A lower bound worked in full for H₂PSH, (4e, 4o)

The model geometry is Cs, with these bond lengths in Å: P–S 2.13; P–H1, P–H2 1.42; S–H3 1.35. Angles: H1–P–S 97°, H3–S–P 95°. Dihedral: H1–P–S–H3 −133°. H is the Coulomb Hamiltonian of 4 electrons in the 4 natural orbitals of a ¹A′ CASSCF/cc-pVDZ solution, with 15 inner orbitals (12 a′, 3 a″) kept full.

Orbitals (Cs labels; main atomic weights):
1 (a′): σ(P–H); P 3p 47%, H1/H2 1s 44%
2 (a″): σ(P–H); H1/H2 1s 54%, P 3p 43%
3 (a′): σ*(P–H); H1/H2 1s 50%, P 3p 29%
4 (a″): σ*(P–H); P 3p 50%, H1/H2 1s 45%

With E_pq = Σ_σ a†_pσ a_qσ, and leaving out the constant energy of the nuclei and inner orbitals, H = Σ h_pq E_pq + ½ Σ (pq|rs)(E_pq E_rs − δ_qr E_ps). The integrals below, rounded to whole millihartrees (mEh), define this finite model, whose lower bounds say nothing about the continuum. Those not related to them by permutation symmetry are zero.
h₁₁ = −1833, h₂₂ = −1717, h₃₃ = −1131, h₄₄ = −1081, h₁₃ = −50, h₂₄ = −32
(11|11) = 472, (22|22) = 445, (33|33) = 503, (44|44) = 446, (11|22) = 439, (11|33) = 471, (11|44) = 420, (22|33) = 449, (22|44) = 431, (33|44) = 445
(12|12) = 127, (13|13) = 88, (14|14) = 54, (23|23) = 76, (24|24) = 90, (34|34) = 121
(11|13) = 11, (11|24) = 34, (12|14) = 59, (12|23) = −71, (12|34) = −113, (13|22) = −17, (13|24) = −69, (13|33) = −6, (13|44) = −17, (14|23) = −62, (14|34) = −68, (22|24) = 25, (23|34) = 81, (24|33) = 49, (24|44) = 14

Enclose its lowest singlet energy E by a trial state and a certificate short enough to check.

Energy bounds are rounded outwards (lower ones down, upper ones up), and floors on eigenvalues and the certificate's constant are rounded down. Gaps come from the printed energies.

The determinant Φ with occupations |2200⟩ has E₀ = 2h₁₁ + 2h₂₂ + (11|11) + (22|22) + 4(11|22) − 2(12|12) = −4681. These orthogonal functions have its spin:
E₄₂²Φ/2, with coupling to Φ (24|24) = 90, lies −2h₂₂ + 2h₄₄ − (22|22) + (44|44) − 4(11|22) + 4(11|44) + 2(12|12) − 2(14|14) = 1343 above it
E₃₁²Φ/2, with coupling to Φ (13|13) = 88, lies −2h₁₁ + 2h₃₃ − (11|11) + (33|33) − 4(11|22) + 4(22|33) + 2(12|12) − 2(23|23) = 1577 above it
E₃₂E₄₁Φ, with squared norm 4 and coupling to Φ −2(13|24) + 4(14|23) = −110
E₃₂²Φ/2, with coupling to Φ (23|23) = 76
E₄₁²Φ/2, with coupling to Φ (14|14) = 54
On Φ and these, H − E₀ has the lower triangle [0; 90, 1343; 88, 0, 1577; −110, 364, 364, 5964; 76, 121, 127, −22, 1436; 54, 127, 121, −22, 0, 1520]. The coefficients 1, −0.07, −0.06, 0.03, −0.04, −0.02 give E ≤ −4681 − 18.2957/1.0141 ≤ −4699.04. Full CI, which is numerically exact, gives E ≤ −4711.169, so the correlation energy E₀ − E is 30.169 mEh.

On 4 electrons, H is a sum over pairs of K = (h + h′)/3 + v, where h and h′ act on the pair's two electrons and v is their repulsion. A singlet has on average 3 singlet and 3 triplet pairs. Each costs at least K's lowest eigenvalue for its spin (the D condition). The normalized pair 11 has 2×(−1833)/3 + 472 = −750.0, and 12 has (−1833 − 1717)/3 + 439 ± 127. Here are K's blocks, as rounded lower triangles, each with a floor on its eigenvalues that was proved by exact elimination.
Singlet 11, 13, 22, 24, 33, 44: [−750.0; −8.0, −429.0; 127.0, −100.4, −699.7; 83.4, −175.0, 20.3, −411.7; 88.0, −32.1, 76.0, 114.6, −251.0; 54.0, −96.2, 90.0, 4.7, 121.0, −274.7] ≥ −875.7
Singlet 12, 14, 23, 34: [−617.3; 82.3, −497.3; −104.7, −182.0, −424.3; −131.0, −101.7, 119.3, −171.3] ≥ −676.0
Triplet 12, 14, 23, 34: [−871.3; −35.7, −605.3; −37.3, −44.0, −576.3; −7.0, 34.3, 42.7, −413.3] ≥ −882.2
Triplet 13, 24: [−605.0; −51.0, −591.7] ≥ −649.8
So E ≥ −3×875.7 − 3×882.2 = −5273.7, a gap of 1865% of the correlation energy.

Holes give the Q condition. The full shell has the Fock elements F₁₁ = −1833 + 472 + 2×439 − 127 + 2×471 − 88 + 2×420 − 54 = 1030, F₂₂ = −1717 + 445 + 2×439 − 127 + 2×449 − 76 + 2×431 − 90 = 1073, F₃₃ = −1131 + 503 + 2×471 − 88 + 2×449 − 76 + 2×445 − 121 = 1817, F₄₄ = −1081 + 446 + 2×420 − 54 + 2×431 − 90 + 2×445 − 121 = 1692, F₁₃ = 26 and F₂₄ = 33, and the energy tr(h + F) = −150. Its 4 holes have −F for h and the same repulsion, and form 3 singlet and 3 triplet pairs.
Singlet 11, 13, 22, 24, 33, 44: [−214.7; 3.3, −390.0; 127.0, −100.4, −270.3; 83.4, −175.0, 19.8, −400.7; 88.0, −20.7, 76.0, 114.6, −708.3; 54.0, −96.2, 90.0, 4.2, 121.0, −682.0] ≥ −849.3
Singlet 12, 14, 23, 34: [−135.0; 82.0, −433.3; −96.7, −182.0, −438.3; −131.0, −93.7, 119.0, −603.7] ≥ −676.8
Triplet 12, 14, 23, 34: [−389.0; −36.0, −541.3; −45.3, −44.0, −590.3; −7.0, 42.3, 43.0, −845.7] ≥ −860.5
Triplet 13, 24: [−566.0; −51.0, −580.7] ≥ −624.9
So E ≥ −150 − 3×849.3 − 3×860.5 = −5279.4, a gap of 1883%.

Subtracting squares first does better. Let γ_pq = ⟨E_pq⟩ and Γ_pq,rs = Σ_στ ⟨a†_pσ a†_qτ a_sτ a_rσ⟩ = Γ_qp,sr = Γ_rs,pq in a real state, so that ⟨H⟩ = Σ h_pq γ_pq + ½ Σ (pr|qs) Γ_pq,rs. ‖B‖² is ⟨B†B⟩ summed over any spin components, P†_pq = a†_p↑a†_q↓ + a†_q↑a†_p↓ (one term if p = q), and σ_pq = a†_p σ a_q with Pauli's matrices.
s₁ = ‖P†₁₂ + 0.65P†₁₄ − 0.62P†₂₃ − 0.1P†₃₄‖² = 3.6338 − 1.4225γ₁₁ − 1.3844γ₂₂ − 0.3944γ₃₃ − 0.4325γ₄₄ + 1.37γ₁₃ − 1.424γ₂₄ + Γ₁₂,₁₂ + Γ₁₂,₂₁ + 0.4225Γ₁₄,₁₄ + 0.4225Γ₁₄,₄₁ + 0.3844Γ₂₃,₂₃ + 0.3844Γ₂₃,₃₂ + 0.01Γ₃₄,₃₄ + 0.01Γ₃₄,₄₃ + 1.3Γ₁₂,₁₄ − 1.24Γ₁₂,₂₃ − 1.24Γ₁₂,₃₂ − 0.2Γ₁₂,₃₄ + 1.3Γ₁₂,₄₁ − 0.2Γ₁₂,₄₃ − 0.806Γ₁₄,₂₃ − 0.806Γ₁₄,₃₂ − 0.13Γ₁₄,₃₄ − 0.13Γ₁₄,₄₃ + 0.124Γ₂₃,₃₄ + 0.124Γ₂₃,₄₃
s₂ = ‖P†₂₂ + 0.9P†₁₁ + 0.13P†₃₃ + 0.11P†₄₄‖² = 1.839 − 0.81γ₁₁ − γ₂₂ − 0.0169γ₃₃ − 0.0121γ₄₄ + 0.405Γ₁₁,₁₁ + 0.5Γ₂₂,₂₂ + 0.00845Γ₃₃,₃₃ + 0.00605Γ₄₄,₄₄ + 0.9Γ₁₁,₂₂ + 0.117Γ₁₁,₃₃ + 0.099Γ₁₁,₄₄ + 0.13Γ₂₂,₃₃ + 0.11Γ₂₂,₄₄ + 0.0143Γ₃₃,₄₄
s₃ = ‖P†₁₃ − 0.69P†₂₄ − 0.67P†₂₂ − 0.06P†₄₄‖² = 3.4047 − γ₁₁ − 0.925γ₂₂ − γ₃₃ − 0.4797γ₄₄ − 1.0074γ₂₄ + Γ₁₃,₁₃ + Γ₁₃,₃₁ + 0.22445Γ₂₂,₂₂ + 0.4761Γ₂₄,₂₄ + 0.4761Γ₂₄,₄₂ + 0.0018Γ₄₄,₄₄ − 1.34Γ₁₃,₂₂ − 1.38Γ₁₃,₂₄ − 1.38Γ₁₃,₄₂ − 0.12Γ₁₃,₄₄ + 0.9246Γ₂₂,₂₄ + 0.0402Γ₂₂,₄₄ + 0.0828Γ₂₄,₄₄
s₄ = ‖P†₁₄ − 0.86P†₁₂ − 0.34P†₂₃ + 0.07P†₃₄‖² = 3.7202 − 1.7396γ₁₁ − 0.8552γ₂₂ − 0.1205γ₃₃ − 1.0049γ₄₄ − 0.7248γ₁₃ + 1.7676γ₂₄ + 0.7396Γ₁₂,₁₂ + 0.7396Γ₁₂,₂₁ + Γ₁₄,₁₄ + Γ₁₄,₄₁ + 0.1156Γ₂₃,₂₃ + 0.1156Γ₂₃,₃₂ + 0.0049Γ₃₄,₃₄ + 0.0049Γ₃₄,₄₃ − 1.72Γ₁₂,₁₄ + 0.5848Γ₁₂,₂₃ + 0.5848Γ₁₂,₃₂ − 0.1204Γ₁₂,₃₄ − 1.72Γ₁₂,₄₁ − 0.1204Γ₁₂,₄₃ − 0.68Γ₁₄,₂₃ − 0.68Γ₁₄,₃₂ + 0.14Γ₁₄,₃₄ + 0.14Γ₁₄,₄₃ − 0.0476Γ₂₃,₃₄ − 0.0476Γ₂₃,₄₃
s₅ = ‖P†₂₄ + 0.81P†₁₁ − 0.77P†₁₃ + 0.08P†₃₃‖² = 3.8483 − 1.249γ₁₁ − γ₂₂ − 0.5993γ₃₃ − γ₄₄ + 1.3706γ₁₃ + 0.32805Γ₁₁,₁₁ + 0.5929Γ₁₃,₁₃ + 0.5929Γ₁₃,₃₁ + Γ₂₄,₂₄ + Γ₂₄,₄₂ + 0.0032Γ₃₃,₃₃ − 1.2474Γ₁₁,₁₃ + 1.62Γ₁₁,₂₄ + 0.0648Γ₁₁,₃₃ − 1.54Γ₁₃,₂₄ − 0.1232Γ₁₃,₃₃ − 1.54Γ₁₃,₄₂ + 0.16Γ₂₄,₃₃
s₆ = ‖σ₁₃ − 0.92σ₂₄ − 0.12σ₃₁ + 0.11σ₄₂‖² = 0.0432γ₁₁ + 0.0363γ₂₂ + 3γ₃₃ + 2.5392γ₄₄ − 2.0288Γ₁₃,₁₃ − 1.0144Γ₁₃,₃₁ − 1.717Γ₂₄,₂₄ − 0.8585Γ₂₄,₄₂ + 0.72Γ₁₁,₃₃ − 0.4408Γ₁₂,₃₄ − 0.8816Γ₁₂,₄₃ + 3.7328Γ₁₄,₂₃ + 1.8664Γ₁₄,₃₂ + 0.6072Γ₂₂,₄₄
s₇ = ‖σ₂₃ − 0.95σ₁₄ − 0.1σ₃₂ + 0.08σ₄₁‖² = 0.0192γ₁₁ + 0.03γ₂₂ + 3γ₃₃ + 2.7075γ₄₄ − 1.8178Γ₁₄,₁₄ − 0.9089Γ₁₄,₄₁ − 2.02Γ₂₃,₂₃ − 1.01Γ₂₃,₃₂ + 0.456Γ₁₁,₄₄ − 0.7Γ₁₂,₃₄ − 0.35Γ₁₂,₄₃ + 3.832Γ₁₃,₂₄ + 1.916Γ₁₃,₄₂ + 0.6Γ₂₂,₃₃
s₈ = ‖E₂₄ − 0.79E₁₃ + 0.13E₄₂ − 0.13E₃₁‖² = 0.0169γ₁₁ + 0.0169γ₂₂ + 0.6241γ₃₃ + γ₄₄ + 0.641Γ₁₃,₃₁ + 1.0169Γ₂₄,₄₂ + 0.2054Γ₁₁,₃₃ − 0.4654Γ₁₂,₃₄ − 1.6138Γ₁₄,₃₂ + 0.26Γ₂₂,₄₄
s₉ = ‖P†₁₃ + 0.63P†₂₄ + 0.16P†₁₁‖² = 2.8194 − 1.0256γ₁₁ − 0.3969γ₂₂ − γ₃₃ − 0.3969γ₄₄ − 0.32γ₁₃ + 0.0128Γ₁₁,₁₁ + Γ₁₃,₁₃ + Γ₁₃,₃₁ + 0.3969Γ₂₄,₂₄ + 0.3969Γ₂₄,₄₂ + 0.32Γ₁₁,₁₃ + 0.2016Γ₁₁,₂₄ + 1.26Γ₁₃,₂₄ + 1.26Γ₁₃,₄₂
s₁₀ = ‖E₂₃ − 0.82E₁₄ + 0.08E₃₂ − 0.05E₄₁‖² = 0.0025γ₁₁ + 0.0064γ₂₂ + γ₃₃ + 0.6724γ₄₄ + 0.6749Γ₁₄,₄₁ + 1.0064Γ₂₃,₃₂ + 0.082Γ₁₁,₄₄ − 0.2312Γ₁₂,₄₃ − 1.648Γ₁₃,₄₂ + 0.16Γ₂₂,₃₃

In ⟨H⟩ − 117.8s₁ − 139s₂ − 93s₃ − 27s₄ − 63s₅ − 49s₆ − 45.7s₇ − 75s₈ − 13.7s₉ − 65s₁₀, these coefficients change:
constant: −3.6338×117.8 − 1.839×139 − 3.4047×93 − 3.7202×27 − 3.8483×63 − 2.8194×13.7 ≥ −1381.84
γ₁₁: −1833 + 1.4225×117.8 + 0.81×139 + 93 + 1.7396×27 + 1.249×63 − 0.0432×49 − 0.0192×45.7 − 0.0169×75 + 1.0256×13.7 − 0.0025×65 ≈ −1324.56
γ₂₂: −1717 + 1.3844×117.8 + 139 + 0.925×93 + 0.8552×27 + 63 − 0.0363×49 − 0.03×45.7 − 0.0169×75 + 0.3969×13.7 − 0.0064×65 ≈ −1242.2
γ₃₃: −1131 + 0.3944×117.8 + 0.0169×139 + 93 + 0.1205×27 + 0.5993×63 − 3×49 − 3×45.7 − 0.6241×75 + 13.7 − 65 ≈ −1330.39
γ₄₄: −1081 + 0.4325×117.8 + 0.0121×139 + 0.4797×93 + 1.0049×27 + 63 − 2.5392×49 − 2.7075×45.7 − 75 + 0.3969×13.7 − 0.6724×65 ≈ −1255.05
γ₁₃: −100 − 1.37×117.8 + 0.7248×27 − 1.3706×63 + 0.32×13.7 ≈ −323.78
γ₂₄: −64 + 1.424×117.8 + 1.0074×93 − 1.7676×27 ≈ 149.71
Γ₁₁,₁₁: 236 − 0.405×139 − 0.32805×63 − 0.0128×13.7 ≈ 158.86
Γ₁₂,₁₂: 439 − 117.8 − 0.7396×27 ≈ 301.23
Γ₁₂,₂₁: 127 − 117.8 − 0.7396×27 ≈ −10.77
Γ₁₃,₁₃: 471 − 93 − 0.5929×63 + 2.0288×49 − 13.7 ≈ 426.36
Γ₁₃,₃₁: 88 − 93 − 0.5929×63 + 1.0144×49 − 0.641×75 − 13.7 ≈ −54.42
Γ₁₄,₁₄: 420 − 0.4225×117.8 − 27 + 1.8178×45.7 ≈ 426.3
Γ₁₄,₄₁: 54 − 0.4225×117.8 − 27 + 0.9089×45.7 − 0.6749×65 ≈ −25.1
Γ₂₂,₂₂: 222.5 − 0.5×139 − 0.22445×93 ≈ 132.13
Γ₂₃,₂₃: 449 − 0.3844×117.8 − 0.1156×27 + 2.02×45.7 ≈ 492.91
Γ₂₃,₃₂: 76 − 0.3844×117.8 − 0.1156×27 + 1.01×45.7 − 1.0064×65 ≈ 8.34
Γ₂₄,₂₄: 431 − 0.4761×93 − 63 + 1.717×49 − 0.3969×13.7 ≈ 402.42
Γ₂₄,₄₂: 90 − 0.4761×93 − 63 + 0.8585×49 − 1.0169×75 − 0.3969×13.7 ≈ −56.92
Γ₃₃,₃₃: 251.5 − 0.00845×139 − 0.0032×63 ≈ 250.12
Γ₃₄,₃₄: 445 − 0.01×117.8 − 0.0049×27 ≈ 443.69
Γ₃₄,₄₃: 121 − 0.01×117.8 − 0.0049×27 ≈ 119.69
Γ₄₄,₄₄: 223 − 0.00605×139 − 0.0018×93 ≈ 221.99
Γ₁₁,₁₃: 22 + 1.2474×63 − 0.32×13.7 ≈ 96.2
Γ₁₁,₂₂: 127 − 0.9×139 = 1.9
Γ₁₁,₂₄: 118 − 1.62×63 − 0.2016×13.7 ≈ 13.18
Γ₁₁,₃₃: 88 − 0.117×139 − 0.0648×63 − 0.72×49 − 0.2054×75 ≈ 16.97
Γ₁₁,₄₄: 54 − 0.099×139 − 0.456×45.7 − 0.082×65 ≈ 14.07
Γ₁₂,₁₄: 68 − 1.3×117.8 + 1.72×27 = −38.7
Γ₁₂,₂₃: −142 + 1.24×117.8 − 0.5848×27 ≈ −11.72
Γ₁₂,₃₂: −34 + 1.24×117.8 − 0.5848×27 ≈ 96.28
Γ₁₂,₃₄: −138 + 0.2×117.8 + 0.1204×27 + 0.4408×49 + 0.7×45.7 + 0.4654×75 ≈ −22.7
Γ₁₂,₄₁: 118 − 1.3×117.8 + 1.72×27 = 11.3
Γ₁₂,₄₃: −124 + 0.2×117.8 + 0.1204×27 + 0.8816×49 + 0.35×45.7 + 0.2312×65 ≈ −22.97
Γ₁₃,₂₂: −142 + 1.34×93 = −17.38
Γ₁₃,₂₄: −226 + 1.38×93 + 1.54×63 − 3.832×45.7 − 1.26×13.7 ≈ −193.02
Γ₁₃,₃₃: −12 + 0.1232×63 ≈ −4.24
Γ₁₃,₄₂: −124 + 1.38×93 + 1.54×63 − 1.916×45.7 − 1.26×13.7 + 1.648×65 ≈ 103.66
Γ₁₃,₄₄: −136 + 0.12×93 = −124.84
Γ₁₄,₂₃: −226 + 0.806×117.8 + 0.68×27 − 3.7328×49 ≈ −295.6
Γ₁₄,₃₂: −138 + 0.806×117.8 + 0.68×27 − 1.8664×49 + 1.6138×75 ≈ 4.89
Γ₁₄,₃₄: −34 + 0.13×117.8 − 0.14×27 ≈ −22.47
Γ₁₄,₄₃: −136 + 0.13×117.8 − 0.14×27 ≈ −124.47
Γ₂₂,₂₄: 50 − 0.9246×93 ≈ −35.99
Γ₂₂,₃₃: 76 − 0.13×139 − 0.6×45.7 − 0.16×65 = 20.11
Γ₂₂,₄₄: 90 − 0.11×139 − 0.0402×93 − 0.6072×49 − 0.26×75 ≈ 21.72
Γ₂₃,₃₄: 162 − 0.124×117.8 + 0.0476×27 ≈ 148.68
Γ₂₃,₄₃: 98 − 0.124×117.8 + 0.0476×27 ≈ 84.68
Γ₂₄,₃₃: 162 − 0.16×63 = 151.92
Γ₂₄,₄₄: 28 − 0.0828×93 ≈ 20.3
Γ₃₃,₄₄: 121 − 0.0143×139 ≈ 119.01
Sharing each, unrounded, among its equal moments gives new integrals, and a new K.
Singlet 11, 13, 22, 24, 33, 44: [−565.31; −8.29, −513.05; 1.90, −12.29, −563.88; 9.32, −44.68, 9.84, −486.91; 16.97, −79.31, 20.11, 107.42, −386.68; 14.07, −88.28, 21.72, 49.64, 119.01, −392.71] ≥ −567.20
Singlet 12, 14, 23, 34: [−565.12; 11.25, −458.67; −11.68, −145.36, −356.28; −22.83, −127.43, 141.63, −298.43] ≥ −567.19
Triplet 12, 14, 23, 34: [−543.58; −0.05, −408.46; −0.04, −150.24, −372.96; 0.14, −2.96, 7.05, −537.81] ≥ −543.62
Triplet 13, 24: [−404.20; −148.34, −373.08] ≥ −537.80
So E ≥ −1381.84 − 3×567.20 − 3×543.62 = −4714.30, a gap of 10%, and with the short trial state −4714.30 ≤ E ≤ −4699.04.

What each square buys, with the weights optimized afresh each time:
square | E ≥ with those up to it | E ≥ with all but it
s₁ | −4995 | −4962
s₂ | −4818.5 | −4958
s₃ | −4783.3 | −4768.5
s₄ | −4759.9 | −4742.6
s₅ | −4739.5 | −4743.6
s₆ | −4732.5 | −4730.8
s₇ | −4722.4 | −4725.7
s₈ | −4716.2 | −4722.0
s₉ | −4715.3 | −4715.6
s₁₀ | −4713.6 | −4715.3

A semidefinite program over all squares of aa, a†a† and a†a (DQG) certifies −4711.882 (a gap of 2.4%, in 0.04 s). Adding T1 and T2′, the sums of two squares of cubic operators whose three-electron terms cancel, gives −4711.170 (exact but for rounding).